A one-dimensional mixture of four Bose gases with contact repulsion

Spinless particles fill an infinite line, with ħ = 1, total density 1 and pair potentials λc δ(x − x′). We bound the ground-state energy per particle, E, at λ = 0.05, 0.2, 1 and 5.

Species | Density | Mass | c with A | c with B | c with C | c with D
A (boson) | 0.1 | 1 | 4 | 1 | 0 | 0
B (boson) | 0.2 | 1 | 1 | 4 | 2 | 2
C (boson) | 0.2 | 4 | 0 | 2 | 4 | 3
D (boson) | 0.5 | 0.5 | 0 | 2 | 3 | 5

Bounds on E and e(γ) are rounded outwards (lower ones down, upper ones up). Gaps come from the printed numbers.

A Lieb–Liniger gas of density n, inverse mass μ and coupling g has the energy density μn³e(γ)/2, with γ = g/(μn). Here e rises from γ at weak coupling to π²/3, and is enclosed from its integral equation, at the unrounded γ. The lowest state of any symmetry is bosonic, so this is a lower bound for any set of species that share μ and g. Split H into such pieces, where the μ's of those that hold a species add to at most its 1/mass, and the g's of those that hold a pair to at most its λc. The pieces' energies add to a lower bound.

λ | Piece | n | μ | g | γ | e(γ) ≥ | Energy
0.05 | BCD | 0.9 | 0.18 | 0.1 | 0.617 | 0.4358 | 0.02859
0.05 | AB | 0.3 | 0.43 | 0.05 | 0.388 | 0.2948 | 0.00171
0.05 | CD | 0.7 | 0.065 | 0.05 | 1.10 | 0.6866 | 0.00765
0.05 | A | 0.1 | 0.57 | 0.15 | 2.63 | 1.250 | 0.00036
0.05 | B | 0.2 | 0.39 | 0.05 | 0.641 | 0.4494 | 0.00070
0.05 | C | 0.2 | 0.005 | 0.05 | 50.0 | 3.042 | 0.00006
0.05 | D | 0.5 | 1.755 | 0.1 | 0.114 | 0.09847 | 0.01080
So E ≥ 0.0498.
0.2 | BCD | 0.9 | 0.25 | 0.37 | 1.64 | 0.9197 | 0.0838
0.2 | AB | 0.3 | 0.4 | 0.2 | 1.67 | 0.9283 | 0.0050
0.2 | BD | 0.7 | 0.092 | 0.0289 | 0.449 | 0.3340 | 0.0053
0.2 | A | 0.1 | 0.6 | 0.6 | 10.0 | 2.310 | 0.0007
0.2 | B | 0.2 | 0.258 | 0.2011 | 3.90 | 1.563 | 0.0016
0.2 | D | 0.5 | 1.658 | 0.6011 | 0.725 | 0.4966 | 0.0515
So E ≥ 0.147. Unused coupling: BC 0.03, BD 0.0011, CC 0.43, CD 0.23.
1 | BCD | 0.9 | 0.25 | 1 | 4.44 | 1.671 | 0.1523
1 | AB | 0.3 | 0.23 | 1 | 14.5 | 2.551 | 0.0079
1 | BD | 0.7 | 0.52 | 0.96 | 2.64 | 1.252 | 0.1117
1 | A | 0.1 | 0.77 | 3 | 39.0 | 2.977 | 0.0011
1 | D | 0.5 | 1.23 | 3.04 | 4.94 | 1.759 | 0.1352
So E ≥ 0.408. Unused coupling: BB 1.04, BC 1, BD 0.04, CC 3, CD 2.
5 | BCD | 0.9 | 0.25 | 3.7 | 16.4 | 2.623 | 0.239
5 | BD | 0.7 | 0.75 | 6.3 | 12.0 | 2.434 | 0.313
5 | A | 0.1 | 1 | 20 | 200 | 3.225 | 0.002
5 | D | 0.5 | 1 | 15 | 30.0 | 2.893 | 0.181
So E ≥ 0.73. Unused coupling: AB 5, BB 10, BC 6.3, CC 16.3, CD 11.3.

From above, a group of species shares one Lieb–Liniger wavefunction, with μ averaged over its particles and g over its pairs. Groups that overlap are independent, and add the mean field λc n n′ for each two of their species. Separate domains divide the line; n is then the density inside one, and its energy is weighted by its share.

λ | Group | Domain (share) | n | μ | g | γ | e(γ) ≤ | Energy
0.05 | A | 1 (1) | 0.1 | 1 | 0.2 | 2.00 | 1.051 | 0.00053
0.05 | B | 1 (1) | 0.2 | 1 | 0.2 | 1.00 | 0.6393 | 0.00256
0.05 | CD | 1 (1) | 0.7 | 1.5 | 201/980 | 0.195 | 0.1612 | 0.04147
Mean field adds 0.01500, so E ≤ 0.0596.
0.2 | A | 1 (1) | 0.1 | 1 | 0.8 | 8.00 | 2.147 | 0.0011
0.2 | BCD | 1 (1) | 0.9 | 25/18 | 91/135 | 0.539 | 0.3899 | 0.1974
Mean field adds 0.0040, so E ≤ 0.203.
1 | A | 1 (0.83) | 10/83 | 1 | 4 | 33.2 | 2.929 | 0.0021
1 | BD | 1 (0.83) | 70/83 | 12/7 | 181/49 | 2.55 | 1.229 | 0.5245
1 | C | 2 (0.17) | 20/17 | 0.25 | 4 | 13.6 | 2.514 | 0.0870
Mean field adds 0.0241, so E ≤ 0.638.
5 | A | 1 (0.65) | 2/13 | 1 | 20 | 130 | 3.191 | 0.004
5 | D | 1 (0.65) | 10/13 | 2 | 25 | 16.3 | 2.618 | 0.775
5 | B | 2 (0.21) | 20/21 | 1 | 20 | 21.0 | 2.748 | 0.249
5 | C | 3 (0.14) | 10/7 | 0.25 | 20 | 56.0 | 3.068 | 0.157
So E ≤ 1.19.

Method | λ = 0.05 | λ = 0.2 | λ = 1 | λ = 5
E ≥, pieces of one species (0.03 s per λ) | 0.0297 | 0.089 | 0.236 | 0.37
E ≥, pieces of up to two species (0.08 s) | 0.0474 | 0.140 | 0.395 | 0.69
E ≥, pieces of up to three species (0.09 s) | 0.0498 | 0.147 | 0.408 | 0.73
E ≥, pieces of up to four species (0.09 s) | 0.0498 | 0.147 | 0.408 | 0.73
E ≤, all independent | 0.0598 | 0.210 | 0.837 | 3.38
E ≤, one group | 0.0612 | 0.212 | 0.728 | 1.58
E ≤, all apart | 0.0913 | 0.296 | 0.876 | 1.57
E ≤, best grouping | 0.0596 | 0.203 | 0.638 | 1.19
best gap/upper bound | 16% | 28% | 36% | 39%